Confining the equilibrium size of ¹A₁′ in two electrons on four charges 2/3 (centred triangle)

Two electrons move in the continuum around fixed point charges: X(2), X(3) and X(4) form an equilateral triangle, at a distance R from X(1) at its centre. In atomic units Ĥ = h₁ + h₂ + 1/r₁₂ + C/R, with h = −∇²/2 − (2/3)/r_X(1) − (2/3)/r_X(2) − (2/3)/r_X(3) − (2/3)/r_X(4). Here C/R is the centres' exact repulsion, so C is 3·(4/9)/1 + 3·(4/9)/1.732 ≈ 2.103. The point group is D3h, with X(1) at (0, 0, 0)R, X(2) at (1.00, 0, 0)R, X(3) at (−0.50, 0.87, 0)R and X(4) at (−0.50, −0.87, 0)R. E(R) is the lowest level in ¹A₁′ (totally symmetric). Where is its minimum, with the shape held fixed?

Bounds are rounded outwards (lower ones down, upper ones up), C is rounded down in the bound for small R, and each chord's constant term comes from its rounded slope. Gaps and percentages come from the printed numbers, and the gaps are rounded up.

At each size, h is replaced by certified lower bounds on its levels, and 1/r₁₂ by the smaller (Q r₁₂ Q)⁻¹ on a set Q of orbital pairs. That is Bazley's lower bound on E, and it also gives a ρ below the next level. A normalized ψ of K correlated Gaussians gives the upper bound λ, with residual r = (Ĥ − λ)ψ. For a shift c that makes Ĥ + c positive, (Ĥ − E)(Ĥ − ρ)/(Ĥ + c) ≥ 0. This weighted form of Temple's inequality puts E within the gap μ(ρ + c)/(ρ − λ) of λ, for a certified μ ≥ ⟨r|(Ĥ + c)⁻¹|r⟩, rounded up far enough to cover the rounding of λ. An uncertified scan with a small basis locates the well and guides the choice of sizes. At R = 1.62, where ρ = −0.300 and c = 2.622:

K | λ | weighted gap
8 | −0.8035 | 0.00469·2.322/0.5035 ≤ 0.0217
16 | −0.80530 | 0.000800·2.322/0.50530 ≤ 0.00368
32 | −0.805591 | 0.000124·2.322/0.505591 ≤ 0.000570
64 | −0.8056341 | 9.75×10⁻⁶·2.322/0.5056341 ≤ 0.0000448
128 | −0.80563735 | 9.76×10⁻⁷·2.322/0.50563735 ≤ 0.00000449
256 | −0.805637653 | 1.24×10⁻⁷·2.322/0.505637653 ≤ 0.000000570

The well's lowest upper bound is U = −0.805637653, at R = 1.62. Other sizes, each with its own c, can do with fewer Gaussians where they lie well above that:

R | Bazley | ρ | K | λ | weighted gap | best lower bound L | seconds
0.9 | −0.6280 | 0.191 | 16 | −0.59938 | 0.000675·3.555/0.79038 ≤ 0.00304 | −0.60242 | 7.1
1.4 | −0.8142 | −0.219 | 32 | −0.795933 | 0.000106·2.539/0.576933 ≤ 0.000467 | −0.796400 | 11
1.57 | −0.8208 | −0.285 | 64 | −0.8051839 | 8.66×10⁻⁶·2.356/0.5201839 ≤ 0.0000393 | −0.8052232 | 20
1.611 | −0.8204 | −0.298 | 256 | −0.805616706 | 1.22×10⁻⁷·2.317/0.507616706 ≤ 0.000000557 | −0.805617263 | 220
1.619 | −0.8206 | −0.300 | 256 | −0.805636554 | 1.56×10⁻⁷·2.321/0.505636554 ≤ 0.000000717 | −0.805637271 | 220
1.62 | −0.8204 | −0.300 | 256 | −0.805637653 | 1.24×10⁻⁷·2.322/0.505637653 ≤ 0.000000570 | −0.805638223 | 170
1.627 | −0.8204 | −0.303 | 256 | −0.805636731 | 1.35×10⁻⁷·2.305/0.502636731 ≤ 0.000000620 | −0.805637351 | 210
1.635 | −0.8203 | −0.305 | 256 | −0.805617698 | 1.15×10⁻⁷·2.309/0.500617698 ≤ 0.000000531 | −0.805618229 | 200
1.675 | −0.8193 | −0.316 | 64 | −0.8052468 | 1.01×10⁻⁵·2.269/0.4892468 ≤ 0.0000469 | −0.8052937 | 19
1.85 | −0.8116 | −0.350 | 32 | −0.799325 | 0.000125·1.884/0.449325 ≤ 0.000525 | −0.799850 | 9.5
2.8 | −0.7307 | −0.439 | 8 | −0.7213 | 0.00630·1.48/0.2823 ≤ 0.0331 | −0.7307 | 6.6
6 | −0.5425 | −0.453 | 8 | −0.5362 | 0.00748·1.307/0.0832 ≤ 0.1176 | −0.5425 | 5.8
13 | −0.4715 | −0.461 | 8 | −0.459 | no bound | −0.4715 | 15

Scaling lengths by R turns R²Ĥ into a kinetic energy plus R times a fixed potential, so R²E is concave and lies above its chords. Between sizes a and b, R²(E − U) is therefore at least its own chord less |U|(R − a)(b − R). Give each size with L > U the reach w = R√((L − U)/|U|), rounded down. By Cauchy–Schwarz, E stays above U between two sizes whose reaches add up to more than the step between them:

R | L − U | w | w + next w, against the step
0.9 | 0.203217653 | 0.452 | 0.601 > 0.5
1.4 | 0.009237653 | 0.149 | 0.1846 > 0.17
1.57 | 0.000414453 | 0.0356 | 0.0437 > 0.041
1.611 | 0.000020390 | 0.0081 | 0.00921 > 0.008
1.619 | 0.000000382 | 0.00111 | —
1.62 | −0.000000570 | no reach | —
1.627 | 0.000000302 | 0.000996 | 0.009016 > 0.008
1.635 | 0.000019424 | 0.00802 | 0.04262 > 0.04
1.675 | 0.000343953 | 0.0346 | 0.1906 > 0.175
1.85 | 0.005787653 | 0.156 | 1.009 > 0.95
2.8 | 0.074937653 | 0.853 | 4.273 > 3.2
6 | 0.263137653 | 3.42 | 11.79 > 7
13 | 0.334137653 | 8.37 | —

For small R, uniting the centres and dropping the electrons' repulsion (1s², charge 8/3) gives E ≥ −64/9 + 2.1031/R, which is at least −0.11 up to R = 0.3. Its reach there is 0.278, and 0.73 > 0.6 joins it to R = 0.9. For large R, the lowest level of h is above −0.3762 at R = 13 and never falls on stretching (Lieb and Simon), so from there on E ≥ −0.7524 > U. Over all R, then, E is lowest between R = 1.619 and 1.627 (±0.25%). The chords there, rounded down to R²E ≥ 2.117054278 − 2.611957550R and 2.122918685 − 2.615577554R, keep E above −0.80563823 and −0.80564155, so that minimum is in [−0.80564155, −0.805637653]. The minimum is between 0.361193208 and 0.36119711 below separated centres with one 1s electron on a charge 2/3 and one 1s electron on another charge 2/3 (−2/9 − 2/9 = −4/9), a depth known to ±0.00054%. Other ways of breaking up, or of changing shape, may lie lower. Bazley's bounds alone first exceed U at R = 0.9 and 2.8, going outwards.